Ground-state positivity for an Ising model with transverse fields on some sites on a graph of six sites and seven bonds

Each site has a spin ½ with Pauli matrices X, Y, Z, and a string is a product of these. Without a trial state, bound ⟨O⟩ from below in every ground state, for
  (a) H = Z₁Z₂ + Z₂Z₃ + Z₃Z₄ + Z₃Z₅ + Z₄Z₅ + Z₄Z₆ + Z₅Z₆ − X₃ − X₅
    O = X₃
  (b) H = −Z₁Z₂ − 2Z₂Z₃ − Z₃Z₄ − Z₃Z₅ − Z₄Z₅ − Z₄Z₆ − Z₅Z₆ − X₁ − X₃ − X₄
    O = X₁
  (c) H = −Z₁Z₂ − 2Z₂Z₃ − Z₃Z₄ − Z₃Z₅ − 2Z₄Z₅ − 2Z₄Z₆ − 2Z₅Z₆ − 4X₂ − 3X₄ − X₅
    O = Z₄Z₆

Lower bounds are rounded down. Percentages come from the rounded numbers as printed.

(a) No operator A can lower a ground state's energy E₀, so ⟨A†[H, A]⟩ = ⟨A†(H − E₀)A⟩ ≥ 0. Write Re for the Hermitian part. Squares have nonnegative means in any state. Take
  A₁ = 3Z₃Z₄ − iY₃Z₄
    [H, A₁] = −2Z₂X₃Z₄ − 2X₃ − 2X₃Z₄Z₅ + 6iY₃Z₄ − 2Z₃Z₄
    Re(A₁†[H, A₁]) = −12 − 2Z₂Z₃ − 2Z₃Z₄ − 2Z₃Z₅ + 20X₃
  A₂ = 5Y₃ + 2iZ₃ + 2iZ₂X₃ + iX₃Z₄ + 2iX₃Z₅
    A₂†A₂ = 38 − 20X₃ + 20Z₂Z₃ + 10Z₃Z₄ + 20Z₃Z₅ + 4Z₂Z₄ + 8Z₂Z₅ + 4Z₄Z₅
Let W = 10Re(A₁†[H, A₁]) + A₂†A₂, and compare it with O term by term:
operator | coefficient in W | in 180·O
X₃ | 10·20 − 20 = 180 | 180
Z₂Z₃ | 10·(−2) + 20 = 0 | 0
Z₃Z₄ | 10·(−2) + 10 = −10 | 0
Z₃Z₅ | 10·(−2) + 20 = 0 | 0
Z₂Z₄ | 4 | 0
Z₂Z₅ | 8 | 0
Z₄Z₅ | 4 | 0
1 | 10·(−12) + 38 = −82 | 0
So 180·O = W + 82 + 10Z₃Z₄ − 4Z₂Z₄ − 8Z₂Z₅ − 4Z₄Z₅. As ⟨W⟩ ≥ 0 and no string's mean exceeds 1 in size, ⟨O⟩ ≥ (82 − 10 − 4 − 8 − 4)/180 = 14/45 ≥ 0.3111.

Numerically (uncertified) the least mean is 0.370, of which the bound proves 84%.

(b) A commutator with H has mean 0 in any eigenstate. Take
  A₁ = 5Y₁ + 7iZ₁
    [H, A₁] = 10iX₁Z₂ − 10iZ₁ − 14Y₁
    Re(A₁†[H, A₁]) = −140 + 50Z₁Z₂ + 148X₁
  i[H, Y₁Z₂]/2 = −X₁ + Z₁Z₂, whose mean is 0
Let W = Re(A₁†[H, A₁]) − 50(i[H, Y₁Z₂]/2):
operator | in W | in 198·O
X₁ | 148 − 50·(−1) = 198 | 198
Z₁Z₂ | 50 − 50 = 0 | 0
1 | −140 | 0
So 198·O = W + 140. As ⟨W⟩ ≥ 0, ⟨O⟩ ≥ 70/99 ≥ 0.7070.

Numerically the least mean is 0.7071, of which the bound proves over 99%.

(c) Take
  A₁ = 3Y₄ − 5iX₄Z₆ + iZ₃X₄ + Y₄Z₅Z₆
    [H, A₁] = 6iZ₃X₄ − 6Z₃Y₄Z₆ − 18Y₄ + 2iZ₃X₄Z₅Z₆ + 4Z₃Y₄Z₅ + 16iX₄Z₅ − 20Y₄Z₅Z₆ + 16iX₄Z₆ − 18iZ₄ − 6iZ₄Z₅Z₆ + 2iY₄Y₅Z₆
    Re(A₁†[H, A₁]) = −148 + 32Z₃Z₄ − 28Z₃Z₆ − 28Z₃Z₄Z₅Z₆ + 12Z₃Z₅ + 168Z₄Z₅ − 156Z₅Z₆ + 148Z₄Z₆ + 60X₄ + 36X₄Z₅Z₆ + 2X₅
  A₂ = 7Y₆ − iZ₄X₆ + Z₃Z₄Y₆ − 5iZ₅X₆
    [H, A₂] = 4iZ₃X₆ − 24Y₆ + 4iZ₃Z₄Z₅X₆ − 24Z₄Z₅Y₆ + 28iZ₅X₆ + 28iZ₄X₆ + 6Y₄X₆ + 6iZ₃Y₄Y₆ + 10Y₅X₆
    Re(A₂†[H, A₂]) = −336 − 48Z₃Z₄ + 56Z₃Z₆ + 56Z₃Z₄Z₅Z₆ − 48Z₃Z₅ − 336Z₄Z₅ + 344Z₅Z₆ + 344Z₄Z₆ + 12X₄ + 50X₅ − 12Z₃X₄Z₆
  i[H, Y₄Z₆]/2 = −Z₃X₄Z₆ − 2X₄Z₅Z₆ − 2X₄ + 3Z₄Z₆, whose mean is 0
Let W = 2Re(A₁†[H, A₁]) + Re(A₂†[H, A₂]) + 36(i[H, Y₄Z₆]/2):
operator | in W | in 748·O
Z₄Z₆ | 2·148 + 344 + 36·3 = 748 | 748
Z₃Z₄ | 2·32 − 48 = 16 | 0
Z₃Z₆ | 2·(−28) + 56 = 0 | 0
Z₃Z₄Z₅Z₆ | 2·(−28) + 56 = 0 | 0
Z₃Z₅ | 2·12 − 48 = −24 | 0
Z₄Z₅ | 2·168 − 336 = 0 | 0
Z₅Z₆ | 2·(−156) + 344 = 32 | 0
X₄ | 2·60 + 12 + 36·(−2) = 60 | 0
X₄Z₅Z₆ | 2·36 + 36·(−2) = 0 | 0
X₅ | 2·2 + 50 = 54 | 0
Z₃X₄Z₆ | −12 + 36·(−1) = −48 | 0
1 | 2·(−148) − 336 = −632 | 0
So 748·O = W + 632 − 16Z₃Z₄ + 24Z₃Z₅ − 32Z₅Z₆ − 60X₄ − 54X₅ + 48Z₃X₄Z₆. Thus ⟨O⟩ ≥ (632 − 16 − 24 − 32 − 60 − 54 − 48)/748 = 199/374 ≥ 0.5320.

Numerically the least mean is 0.854, of which the bound proves 62%.